Casimir bounds for a Heisenberg magnet on a graph of eight sites and eight bonds

Site i has spin sᵢ and spin vector Sᵢ (ħ = 1). Enclose the lowest eigenvalue E₀ of
  (a) H = S₁·S₂ + S₂·S₃ + S₂·S₄ + S₃·S₅ + S₄·S₆ + S₅·S₇ + S₅·S₈ + S₆·S₈, with all spins 1/2
  (b) H = S₁·S₂ + 2S₂·S₃ + 3S₂·S₄ + 2S₃·S₅ + 2S₄·S₆ + S₅·S₇ + 3S₅·S₈ + 2S₆·S₈, with spin 5/2 on sites 1, 3, 4, 6, 7 and 8; 1/2 on sites 2 and 5
  (c) H = S₁·S₂ + S₂·S₃ + S₂·S₄ + S₃·S₅ + S₄·S₆ + S₅·S₇ + S₅·S₈ + S₆·S₈, with all spins 3/2

Bounds are rounded outwards (lower ones down, upper ones up). Percentages come from the rounded numbers as printed.

(a) Giving each term its own lowest eigenvalue, E₀ ≥ −6. Larger blocks can do better, and the addition of angular momenta solves some of them.

If the spins of two groups of sites add up to p ≥ q, the scalar product of their spin vectors is at least −q(p + 1). Allowing stars (a site with some of its neighbours), write H as the sum of the left sides in
  S₂·(S₁ + S₃ + S₄) ≥ −(1/2)·(5/2) = −5/4
  S₅·(S₃ + S₇ + S₈) ≥ −5/4
  S₆·(S₄ + S₈) ≥ −(1/2)·2 = −1
So E₀ ≥ −7/2 = −3.5.

For an upper bound, take −a + 3b + 2c − d, where a = (1,2)(3,5)(4,6)(7,8), b = (1,7)(2,4)(3,5)(6,8), c = (1,7)(2,3)(4,6)(5,8), d = (1,4)(2,5)(3,7)(6,8) are products of singlets (↑↓ − ↓↑)/√2. Between two of them, Sᵢ·Sⱼ is −3/4 or 3/4 times the overlap if their bonds link i to j in an odd or even number of steps, and otherwise 0. So
  ⟨a|H|a⟩ = (3/4)(−1 − 1 − 1) = −9/4
  ⟨a|b⟩ = −1/4, ⟨a|H|b⟩ = (−3/16)(−1 − 1 − 1 − 1 − 1) = 15/16
  ⟨a|c⟩ = −1/4, ⟨a|H|c⟩ = (−3/16)(−1 − 1 − 1 − 1 + 1 − 1) = 3/4
  ⟨a|d⟩ = 1/8, ⟨a|H|d⟩ = (3/32)(−1 + 1 + 1 − 1 − 1 + 1 − 1 − 1) = −3/16
  ⟨b|H|b⟩ = (3/4)(−1 − 1 − 1) = −9/4
  ⟨b|c⟩ = 1/4, ⟨b|H|c⟩ = (3/16)(−1 − 1 − 1 − 1 − 1 − 1) = −9/8
  ⟨b|d⟩ = 1/4, ⟨b|H|d⟩ = (3/16)(1 + 1 − 1 − 1 + 1 − 1) = 0
  ⟨c|H|c⟩ = (3/4)(−1 − 1 − 1) = −9/4
  ⟨c|d⟩ = −1/8, ⟨c|H|d⟩ = (−3/32)(−1 − 1 + 1 + 1 − 1 − 1 − 1 − 1) = 3/8
  ⟨d|H|d⟩ = (3/4)(−1) = −3/4
and ⟨H⟩ = [−9/4 − 6·(15/16) − 4·(3/4) + 2·(−3/16) + 9·(−9/4) + 12·(−9/8) + 4·(−9/4) − 4·(3/8) − 3/4]/[1 − 6·(−1/4) − 4·(−1/4) + 2·(1/8) + 9 + 12·(1/4) − 6·(1/4) + 4 − 4·(−1/8) + 1] = −225/79 ≤ −2.8481.

Hence −3.5 ≤ E₀ ≤ −2.8481, a gap of 23% of the trial energy's depth below the spectrum's mean (at 0). Numerically (uncertified) E₀ ≈ −3.3214, so the upper bound has 73% of the slack.

(b) Term by term, E₀ ≥ −56.

Allowing stars, write H as the sum of the left sides in
  S₂·S₄ ≥ −(1/2)·(7/2) = −7/4
  S₅·S₈ ≥ −7/4
  S₂·(S₃ + S₄) ≥ −(1/2)·6 = −3
  S₂·(S₁ + S₃ + S₄) ≥ −(1/2)·(17/2) = −17/4
  S₅·(S₃ + S₈) ≥ −3
  S₅·(S₃ + S₇ + S₈) ≥ −17/4
  2S₆·(S₄ + S₈) ≥ −2·(5/2)·6 = −30
The shared terms add up: 1 + 1 + 1 = 3 for S₂·S₄, S₅·S₈; 1 + 1 = 2 for S₂·S₃, S₃·S₅. So E₀ ≥ −48.

For an upper bound, take the state with
  S₃ + S₇ (spin 5) and S₅ coupled to spin 9/2 up, with scalar product −3 and ⟨S₃ᶻ⟩ = ⟨S₇ᶻ⟩ = 27/11, ⟨S₅ᶻ⟩ = −9/22
  S₄ + S₈ (spin 5) and S₆ coupled to spin 5/2 up, with scalar product −15 and ⟨S₄ᶻ⟩ = ⟨S₈ᶻ⟩ = 15/7, ⟨S₆ᶻ⟩ = −25/14
  S₁ᶻ = 5/2, S₂ᶻ = −1/2
In a group of sites at its largest spin p, Sᵢ acts as sᵢ/p times the group's spin, and an inner bond gives sᵢsⱼ. The moments follow from a rule: if spins p and q are coupled to total spin S with Sᶻ = S, the first has the mean z component [S(S+1) + p(p+1) − q(q+1)]/(2S + 2). A bond between separate factors of the state gives ⟨Sᵢᶻ⟩⟨Sⱼᶻ⟩. This gives ⟨H⟩ = (5/2)·(−1/2) + 2·(−1/2)·(27/11) + 3·(−1/2)·(15/7) + 2·(−3/2) + 2·(−15/2) − 3/2 + 3·(−9/22)·(15/7) + 2·(−15/2) ≤ −44.0487.

Hence −48 ≤ E₀ ≤ −44.0487, a gap of 9.0% of the trial energy's depth below the spectrum's mean (at 0).

(c) Term by term, E₀ ≥ −30.

Allowing stars, write H as the sum of the left sides in
  S₂·(S₁ + S₃ + S₄) ≥ −(3/2)·(11/2) = −33/4
  S₅·(S₃ + S₇ + S₈) ≥ −33/4
  S₆·(S₄ + S₈) ≥ −(3/2)·4 = −6
So E₀ ≥ −45/2 = −22.5.

For an upper bound, take the state with
  S₂ and S₁ + S₃ + S₄ (spin 9/2) coupled to spin 3 up, with scalar product −33/4 and ⟨S₁ᶻ⟩ = ⟨S₃ᶻ⟩ = ⟨S₄ᶻ⟩ = 11/8, ⟨S₂ᶻ⟩ = −9/8
  S₈ and S₅ + S₆ (spin 3) coupled to spin 3/2 down, with scalar product −6 and ⟨S₅ᶻ⟩ = ⟨S₆ᶻ⟩ = −6/5, ⟨S₈ᶻ⟩ = 9/10
  S₇ᶻ = 3/2
This gives ⟨H⟩ = −11/4 − 11/4 − 11/4 + (11/8)·(−6/5) + (11/8)·(−6/5) + (−6/5)·(3/2) − 3 − 3 = −19.35.

Hence −22.5 ≤ E₀ ≤ −19.35, a gap of 16% of the trial energy's depth below the spectrum's mean (at 0).